Temple and Lehmann bounds for the Debye-screened Cornell potential for bottom–charm mesons in the s wave

In the continuum in three dimensions, H = −0.4∇² + V(r), in GeV and GeV⁻¹, for a reduced mass of 1.25, with V(r) = −0.5e^(−0.4r)/r + 0.5(1 − e^(−0.4r)). Bound the lowest level E with ℓ = 0, using N-term polynomials in r times r e^(−0.8r) or in r² times r e^(−0.2r²) as reduced radial functions. Errors are relative to the binding energy below V(∞) = 0.5.

Bounds are rounded outwards (lower ones down, upper ones up), and Temple's parameter ρ is rounded down. Errors and the gap come from the printed numbers.

Temple's bound, E ≥ ⟨H⟩ − σ²/(ρ − ⟨H⟩) with σ² = ⟨H²⟩ − ⟨H⟩², follows from (H − E)(H − ρ) ≥ 0. It needs a ρ above ⟨H⟩ and no higher than the rest of this sector's spectrum. Interval arithmetic shows V ≥ 0.5 − 0.688/r. That Coulomb potential, a constant plus 0.4[−b/r] with b = 1.72, adds 0.4[−b²/(2n + 2)²] to that constant for n nodes. It therefore has its second level at 0.5 + 0.4[−(1.72/4)²] ≈ 0.4260, so take ρ = 0.42. For reference, node counting gives 0.242683018 < E < 0.242683019. The tables give the N-term Ritz upper bound, that state's variance and Temple bound, and Lehmann's lower bound. Brackets give errors from the middle of the node count's interval.

For u = r e^(−0.8r), Hu/u = 0.64/r + 0.244 − 0.5e^(−0.4r)/r − 0.5e^(−0.4r). ⟨1/r⟩ = 4/5 = 0.8, ⟨e^(−0.4r)/r⟩ = 0.512 and ⟨e^(−0.4r)⟩ = 0.512, so ⟨H⟩ ≈ 0.244000. The square is 0.4096/r² + 0.31232/r + 0.059536 − 0.64e^(−0.4r)/r² − 0.884e^(−0.4r)/r − 0.244e^(−0.4r) + 0.25e^(−0.8r)/r² + 0.5e^(−0.8r)/r + 0.25e^(−0.8r), so ⟨H²⟩ ≈ 0.524288 + 0.249856 + 0.059536 − 0.655360 − 0.452608 − 0.124928 + 0.213333 + 0.177778 + 0.074074 ≈ 0.065969 and σ² ≈ 0.006433. Temple subtracts 0.006433/0.1760 ≈ 0.03655.
With u normalized and ru added, the matrices of 1, H and H² are S ≈ [[1, 1.875], [1.875, 4.6875]], H ≈ [[0.244, 0.4575], [0.4575, 1.59175]] and G ≈ [[0.0659692, 0.0726196], [0.0726196, 0.911279]]. From the unrounded entries, Ritz's equation is λ² − 0.870293λ + 0.152816 ≈ 0. Lehmann's bound, the best Temple bound in the span, is the root below ρ of det(G − ρH − λ(H − ρS)), here λ² − 2.53475λ + 0.544098 ≈ 0.
N | Ritz | its σ² | its Temple bound | Lehmann
1 | 0.2440 (0.51%) | 0.00643 | 0.207 (14%) | 0.207 (14%)
2 | 0.2440 (0.51%) | 0.00643 | 0.207 (14%) | 0.2367 (2.3%)
3 | 0.24292 (0.092%) | 0.00116 | 0.2363 (2.5%) | 0.2416 (0.42%)
4 | 0.242701 (0.0070%) | 0.0000679 | 0.24231 (0.14%) | 0.242633 (0.019%)
6 | 0.24268316 (0.000055%) | 3.37×10⁻⁶ | 0.242664 (0.0074%) | 0.2426797 (0.0013%)
8 | 0.242683043 (9.5×10⁻⁶%) | 4.56×10⁻⁷ | 0.2426804 (0.0010%) | 0.24268276 (0.00010%)
At N = 8 (0.1 s), the Ritz state's innermost 1% of probability carries 87% of σ², and its outermost 1% carries 1%. The node count's ρ = 0.484 would take Lehmann's bound to 0.24268288 (0.000054%).

For u = r e^(−0.2r²), Hu/u = 0.98 − 0.064r² − 0.5e^(−0.4r)/r − 0.5e^(−0.4r). ⟨r²⟩ = 15/4 = 3.75, ⟨e^(−0.4r)/r⟩ ≈ 0.4242183 and ⟨e^(−0.4r)⟩ ≈ 0.5114693, so ⟨H⟩ ≈ 0.272156. The square is 0.9604 − 0.12544r² + 0.004096r⁴ − 0.98e^(−0.4r)/r − 0.98e^(−0.4r) + 0.064r e^(−0.4r) + 0.064r²e^(−0.4r) + 0.25e^(−0.8r)/r² + 0.5e^(−0.8r)/r + 0.25e^(−0.8r), so ⟨H²⟩ ≈ 0.9604000 − 0.4704000 + 0.0960000 − 0.4157339 − 0.5012399 + 0.0515079 + 0.0969987 + 0.1107213 + 0.1353823 + 0.0707104 ≈ 0.134347 and σ² ≈ 0.060278. Temple subtracts 0.060278/0.14784 ≈ 0.4077.
Adding r²u gives S ≈ [[1, 3.75], [3.75, 23.4375]], H ≈ [[0.272156, 1.01479], [1.01479, 10.2909]] and G ≈ [[0.134347, 0.368939], [0.368939, 6.39488]]. From the unrounded entries, Ritz's equation is λ² − 0.966255λ + 0.188900 ≈ 0. Lehmann's is λ² − 0.951831λ − 0.100696 ≈ 0.
N | Ritz | its σ² | its Temple bound | Lehmann
1 | 0.2722 (11%) | 0.0603 | −0.136 (147%) | −0.136 (147%)
2 | 0.27215 (11%) | 0.05990 | −0.133 (146%) | −0.097 (132%)
3 | 0.254 (4.4%) | 0.0519 | −0.059 (117%) | 0.024 (85%)
4 | 0.253 (4.0%) | 0.0527 | −0.063 (119%) | 0.027 (84%)
6 | 0.2484 (2.2%) | 0.0492 | −0.039 (109%) | 0.062 (70%)
8 | 0.2465 (1.5%) | 0.04645 | −0.022 (103%) | 0.079 (64%)
At N = 8 (2.4 s), the Ritz state's innermost 1% of probability carries 82% of σ², and its outermost 1% carries 1%.

With ρ = 0.42, the tables give at best 0.24268276 ≤ E ≤ 0.242683043, a gap of 0.00011%.